Bose–Hubbard model on the fluorite lattice at filling 1

Each site of the infinite fluorite lattice (fcc A sites, bonded to B sites in all the tetrahedral holes) holds any number of bosons, n = b†b. An A site (1/3 of all) has 8 neighbours, and a B site has 4 neighbours.
H = −Σ_⟨ij⟩ K_ij + Σ u_i, with K_ij = b_i†b_j + h.c. and u = 4n(n − 1).
Bound e, the lowest energy per site at mean density ⟨n⟩ = 1.

Bounds and percentage ranges are rounded outwards (lower ends down, upper ends up). Gaps and other percentages come from the printed numbers.

Anderson's bound writes H as a sum of overlapping cluster Hamiltonians h, each at least its lowest level. A chemical potential handles the density: replacing u by v = u − 1.4n shifts e by −1.4. Each h conserves N = Σ n, so small N can be diagonalized (levels at or near the minimum are rounded down, to certified floors). For the tail of large N, h is bounded by a sum of one-site floors, since ±K_ij ≤ n_i + n_j.
A bond, from A to B, has h = −K₁₂ + (1/8)v₁ + ¼v₂. On |0, 2⟩, |1, 1⟩, |2, 0⟩ it is [1.3, −√2, 0; −√2, −0.525, −√2; 0, −√2, 0.65]. For N = 0…4 the lowest levels are 0, −1.266, −1.9229, −1.918, −1.262. For whole n the floor is 0.5n² − 1.675n ≥ n − 3.525 on A and n² − 2.35n ≥ n − 2.7 on B, so h ≥ N − 6.225, which is at least −1.225 from N = 5 on. So e ≥ 1.4 + 8/3 × (−1.9229) ≥ −3.728.

For the star of bonds around an A site, let h be u − 0.32n at the centre, plus the mean of 2u − 0.64n − 8K over its 8 neighbours. For N = 0…11 the lowest levels are 0, −3.031, −4.931, −6.401, −7.57, −8.489, −9.177, −9.642, −9.8795, −9.8787, −9.629, −9.125, and none is below −8.369 from there to N = 18. For whole n the floor is 4n² − 12.32n ≥ 3n − 14.64 on the centre and n² − 2.08n ≥ 3n − 6.24 on each of 8 tips, so h ≥ 3N − 64.56, which is at least −7.56 from N = 19 on. The stars add up to H with u replaced by u − 0.32n, so e ≥ 0.32 + 1/3 × (−9.8795) ≥ −2.974.

Trial states bound e from above. The best Gutzwiller product of one-site states that was found has probabilities P(0), P(1), … ≈ 0.183, 0.513, 0.260, 0.041, 0.003, <0.001, … with |⟨b⟩| = 1.02 on A, and 0.256, 0.582, 0.152, 0.010, <0.001, … with |⟨b⟩| = 0.88 on B. From its unrounded amplitudes, on-site energy 2.045 and hopping −4.79 give e ≤ −2.745. Products of clusters of 2 and 1 sites, holding 1/8 of the bonds, give −2.753. Those of 4 sites, holding 5/16 of the bonds, give −2.765.

In the table, a cluster's bonds first have equal weights within a class, each with its share of its ends. Then each u, n and bond gets its own weight. The chemical potential is optimized for every entry. Sectors up to the listed N (lower for a row's smaller clusters) are certified one by one, on symmetric states, which hold the lowest level by Perron–Frobenius. Gaps from the reweighted bounds to −2.765 are relative to T = 4.79, the size of the hopping energy in the cluster product.
clusters | sites | N ≤ | states in the largest sector | e ≥ (equal) | e ≥ (reweighted) | gap | seconds
bonds | 2 | 24 | 25 | −3.727 | −3.727 | 20% | 0.1
4-rings | 4 | 10 | 91 | −3.226 | −3.226 | 9.6% | 0.1
two 4-rings on one bond | 6 | 15 | 7872 | −3.098 | −3.077 | 6.5% | 2
stars | 9, 5 | 22 | 3262 | −3.010 | −2.974 | 4.4% | 1

Once averaged over the lattice's symmetries, a state has the same ⟨n⟩, ⟨u⟩ and ⟨K⟩ throughout each class, and reweighting exploits that. The optimum of the equally weighted stars has these uncertified averages:
part | averages | its best share of the class's u or K
α: 1 A site of degree 8 | ⟨n⟩ = 1.16, ⟨u⟩ = 3.02 | 0.99
β: 8 B sites of degree 1 | ⟨n⟩ = 0.88, ⟨u⟩ = 1.18 | 0.99
8 bonds α–β | ⟨K⟩ = 1.79 | 0.99
γ: 1 B site of degree 4 | ⟨n⟩ = 0.95, ⟨u⟩ = 1.54 | 0.01
δ: 4 A sites of degree 1 | ⟨n⟩ = 1.26, ⟨u⟩ = 3.34 | 0.01
4 bonds γ–δ | ⟨K⟩ = 1.95 | 0.01
After reweighting, and leaving out any cluster whose bonds get almost no weight, ⟨u⟩ = 3.12 on A sites, ⟨u⟩ = 1.30 on B sites and ⟨K⟩ = 1.83 on bonds. Leaving the weights of n, of u or of the bonds unoptimized gives −2.983, −3.006 or −3.001. With all weights free, also making equivalent sites agree on every P(n) up to n = 4 adds nothing visible. Thus −2.974 ≤ e ≤ −2.765, and the Gutzwiller bound is too high by 0.41% to 4.8% of T.

With the hopping scaled by s, using reweighted stars:
s | e ≥ | Gutzwiller e ≤ | its largest |⟨b⟩|
1/4 | −0.139 | −0.0008 | 0.26
1/2 | −0.779 | −0.586 | 0.88
3/4 | −1.799 | −1.592 | 0.98
5/4 | −4.224 | −3.973 | 1.05
3/2 | −5.516 | −5.245 | 1.08
2 | −8.176 | −7.870 | 1.11
As e is concave in s, the true hopping energy at s = 1 is at least (−8.176 + 2.765)/1 = −5.411 and at most (−2.765 + 0.779)/0.5 = −3.972.